Bounds on the lowest ²Σ⁺ and ⁴Π levels of BeH₃⁴⁺ (line, R = 0.8 bohr)

Three electrons move in the continuum around fixed nuclei: Be, H(1), H(2) and H(3) lie on a line in that order, with spacing R, where R = 0.8. In atomic units Ĥ = h₁ + h₂ + h₃ + 1/r₁₂ + 1/r₁₃ + 1/r₂₃, with h = −∇²/2 − 4/r_Be − 1/r_H(1) − 1/r_H(2) − 1/r_H(3). Energies omit the nuclear repulsion, 2·1/0.8 + 4/0.8 + 1/1.6 + 4/1.6 + 4/2.4 ≈ 12.292. The point group is C∞v, of whose rotations about the z axis only multiples of 45° are used to sort the states. In each of the sectors ²Σ⁺ (totally symmetric) and ⁴Π (transforming like x), the levels are E₀ ≤ E₁ ≤ …, with each multiplet counted once. Enclose E₀.

Bounds are rounded outwards (lower ones and ρ down, upper ones up). Percentage gaps come from the printed numbers.

The simplest bound unites the centres. With the hydrogen-like g_A = −∇²/2 − 7/r_A, h = (4/7)g_Be + (1/7)g_H(1) + (1/7)g_H(2) + (1/7)g_H(3), so dropping the repulsion and filling each g's shells gives at least −55.125 for doublets (1s² 2s) and −36.75 for quartets (1s 2s 2p). The states of h below −1.27 are counted by the eigenvalues above 1 of its Birman–Schwinger kernel. Expanding that in 2024 Sturmians, with a bound on the rest, shows that eigenvalue number 28 is at most 0.976, so there are only 27: 9×σ + 5×π + 3×δ + φ. Gaussian orbitals |i⟩ approximate those, and 2×π + 4×σ more allow for correlation. Bounds on their residuals prove h ≥ Σ eᵢ|i⟩⟨i| − 1.27(1 − P), where P projects on all 35. These are the main ones used below, with their radius about the centre of charge, their mean inverse distance from each kind of centre (which shows where they sit) and their e:

orbital | √⟨r²⟩ | ⟨1/r_Be⟩ | ⟨1/r_H(1)⟩ | ⟨1/r_H(2)⟩ | ⟨1/r_H(3)⟩ | e
1σ | 0.779 | 3.97 | 1.32 | 0.64 | 0.42 | −10.332
2σ | 0.931 | 1.09 | 1.74 | 1.42 | 0.77 | −5.322
1π | 1.24 | 1.10 | 0.97 | 0.66 | 0.45 | −3.893
3σ | 1.54 | 0.83 | 1.02 | 1.12 | 1.14 | −3.633
4σ | 1.7 | 1.06 | 0.68 | 0.58 | 0.51 | −3.371
2π | 1.8 | 0.65 | 0.69 | 0.73 | 0.61 | −2.576
5σ | 2.1 | 0.61 | 0.71 | 0.71 | 0.51 | −2.448
1δ | 2.0 | 0.58 | 0.59 | 0.51 | 0.40 | −2.189
3π | 2.6 | 0.55 | 0.53 | 0.42 | 0.33 | −1.997
1φ | 3.1 | 0.37 | 0.38 | 0.36 | 0.32 | −1.380

Without repulsion a configuration has its bare energy, the sum of its e. Bazley's projection restores part of the repulsion: by Cauchy–Schwarz, 1/r₁₂ is at least the operator that is (Q r₁₂ Q)⁻¹ on a set Q of orbital pairs and 0 elsewhere. One use of it is to split Ĥ into pairs, as half the sum of hᵢ + hⱼ + 2/rᵢⱼ. Each term is then above −14.052 (³Σ⁺) as a triplet and −16.596 (¹Σ⁺) as a singlet. That gives (3/4)(−14.052 − 16.596) ≥ −22.986 for doublets, which have on average 3/2 pairs of each kind, and (3/2)(−14.052) ≥ −21.078 for quartets, whose three pairs are all triplets. With the three projected repulsions kept together, a state with an electron outside P is only known to lie above the other two electrons' bound plus that electron's −1.27. That is a ceiling on the bounds, at −18.541 − 1.27 = −19.811 for doublets and −14.811 − 1.27 = −16.081 for quartets. With all pairs in Q, the sectors with the lowest bounds are:

sector | lowest configuration | bare | configurations | E₀ ≥
²Σ⁺ | (1σ)² 2σ | −10.332 − 10.332 − 5.322 = −25.986 | 1687 | −22.212
²Π | (1σ)² 1π | −10.332 − 10.332 − 3.893 = −24.557 | 2364 | −20.718
²Δ | (1σ)² 1δ | −10.332 − 10.332 − 2.189 = −22.853 | 1758 | ceiling
²Φ | (1σ)² 1φ | −10.332 − 10.332 − 1.380 = −22.044 | 1204 | ceiling
⁴Π | 1σ 2σ 1π | −10.332 − 5.322 − 3.893 = −19.547 | 1102 | −17.162
⁴Σ⁺ | 1σ 2σ 3σ | −10.332 − 5.322 − 3.633 = −19.287 | 682 | −17.120
⁴Σ⁻ | 1σ (1π)² | −10.332 − 3.893 − 3.893 = −18.118 | 539 | ceiling
⁴Δ | 1σ 2σ 1δ | −10.332 − 5.322 − 2.189 = −17.843 | 800 | ceiling
⁴Φ | 1σ 2σ 1φ | −10.332 − 5.322 − 1.380 = −17.034 | 546 | ceiling

The next bare energies in ²Σ⁺ are (1σ)² 3σ at −24.297, (1σ)² 4σ at −24.035 and (1σ)² 5σ at −23.112. The next bare energies in ⁴Π are 1σ 2σ 2π at −18.230, 1σ 1π 3σ at −17.858 and 1σ 2σ 3π at −17.651. With Q limited to pairs of the lowest orbitals (42 s in all), the ceiling and the first two levels' bounds are:

orbitals | ²Σ⁺ ceiling | E₀ ≥ | E₁ ≥ | ⁴Π ceiling | E₀ ≥ | E₁ ≥
2 | −20.089 | −22.574 | −22.453 | −16.161 | −18.785 | −17.860
4 | −20.083 | −22.567 | −22.447 | −16.161 | −17.468 | −17.323
5 | −20.077 | −22.540 | −22.179 | −16.125 | −17.432 | −17.301
8 | −20.031 | −22.490 | −21.210 | −16.121 | −17.272 | −16.849
13 | −20.027 | −22.480 | −21.104 | −16.118 | −17.247 | −16.480
18 | −20.009 | −22.452 | −21.051 | −16.110 | −17.236 | −16.328
27 | −20.007 | −22.449 | −21.049 | −16.109 | −17.229 | −16.322
31 | −19.948 | −22.363 | −20.947 | −16.095 | −17.200 | −16.304
35 | −19.811 | −22.212 | −20.798 | −16.081 | −17.162 | −16.274

For a normalized ψ of K symmetrized correlated Gaussians, λ = ⟨Ĥ⟩ is an upper bound and r = (Ĥ − λ)ψ is the residual. If λ < ρ ≤ E₁, then (Ĥ − E₀)(Ĥ − ρ) ≥ 0, which gives Temple's E₀ ≥ λ − ‖r‖²/(ρ − λ). Even with half its kinetic energy, h is certified to stay above −20. So with T the electrons' kinetic energy and any s > 0, Ĥ + c ≥ (T + s)/2 for c = 60 + s/2. Dividing the product by Ĥ + c discounts the residual's short wavelengths, and gives the weighted bound E₀ ≥ λ − μ(ρ + c)/(ρ − λ) for a certified μ ≥ 2⟨r|(T + s)⁻¹|r⟩. Both norms are rounded up far enough to cover the rounding of λ.

²Σ⁺ has ρ = −20.798, s = 20 and c = 70:

K | λ | ‖r‖² | μ | Temple's bound | weighted bound | seconds
4 | −21.703 | 84.4 | 0.327 | −115.0 | −39.481 | 0.2
8 | −21.852 | 43.4 | 0.146 | −63.1 | −28.668 | 0.5
16 | −21.928 | 41.8 | 0.0725 | −59.0 | −25.085 | 1.1
32 | −21.963 | 27.5 | 0.0275 | −45.6 | −23.125 | 3.3
64 | −21.974 | 15.6 | 0.00737 | −35.3 | −22.283 | 11
128 | −21.9776 | 6.75 | 0.00165 | −27.70 | −22.0465 | 43
256 | −21.9783 | 4.08 | 0.000334 | −25.44 | −21.9923 | 200

In the last row ρ − λ = 1.1803, so the weighted bound subtracts 0.000334·49.202/1.1803 ≤ 0.0140.

⁴Π has ρ = −16.274, s = 20 and c = 70 (its Gaussians also reach ⁴Φ, which Bazley's bound puts above −16.081):

K | λ | ‖r‖² | μ | Temple's bound | weighted bound | seconds
2 | −16.566 | 76.5 | 0.553 | −278.6 | −118.315 | 0.1
4 | −16.828 | 54.1 | 0.235 | −114.5 | −39.618 | 0.4
8 | −16.976 | 40.0 | 0.147 | −74.0 | −28.227 | 0.8
16 | −17.064 | 28.5 | 0.0685 | −53.2 | −21.723 | 2.6
32 | −17.102 | 18.9 | 0.0275 | −40.0 | −18.887 | 7.4
64 | −17.115 | 11.1 | 0.0104 | −30.4 | −17.780 | 23
128 | −17.120 | 6.70 | 0.00260 | −25.04 | −17.286 | 87

In the last row ρ − λ = 0.846, so the weighted bound subtracts 0.00260·53.726/0.846 ≤ 0.166.

Here are the lower bounds together. In brackets is each one's gap to the best upper bound, relative to the ionization energy (the ion's ground energy, from a separate trial function, less this level's upper bound: −18.333 + 21.978 = 3.645 for ²Σ⁺) and the mean electron repulsion (2.214 for ⁴Π).

method | ²Σ⁺ | ⁴Π
united centres | −55.125 (909%) | −36.75 (887%)
bare | −25.986 (110%) | −19.547 (110%)
pairs | −22.986 (28%) | −21.078 (179%)
Bazley, 35 orbitals | −22.212 (6.4%) | −17.162 (1.9%)
Temple | −25.44 (95%) | −25.04 (358%)
weighted | −21.9923 (0.38%) | −17.286 (7.5%)
E₀ ∈ | [−21.9923, −21.9783] | [−17.162, −17.120]

⁴Π − ²Σ⁺ is in [4.8163, 4.8723], and the first row whose bound on ⁴Π proves that order is "bare". Adding at least 12.291 for the centres puts ²Σ⁺ above −9.702, at least 4.395 above separated ground-state Be²⁺ + H + H⁺ + H⁺ (at most −(4 − 5/16)² − 1/2 ≤ −14.097, by a screened 1s² trial function). Adding at least 12.291 for the centres puts ⁴Π above −4.871, at least 4.129 above separated ground-state Be³⁺ + H + H + H⁺ (−8 − 1/2 − 1/2 = −9). The lowest doublet is ²Σ⁺, as the same methods give ²Π ≥ −20.718 and at least −19.811 in every other sector. With only ⁴Σ⁺ ≥ −17.120 from Bazley's projection, this does not prove ⁴Π to be the lowest quartet. The last trial functions have these means, which are not bounds (Σ runs over the electrons or their pairs, and equivalent centres are averaged):

state | kinetic energy | r₁₂ | Σ1/rᵢⱼ | Σ1/r_Be | Σ1/r_H(1) | Σ1/r_H(2) | Σ1/r_H(3)
²Σ⁺ | 15.620 | 1.29 | 3.639 | 8.133 | 3.946 | 2.887 | 1.872
⁴Π | 11.823 | 1.62 | 2.214 | 5.738 | 3.613 | 2.797 | 1.795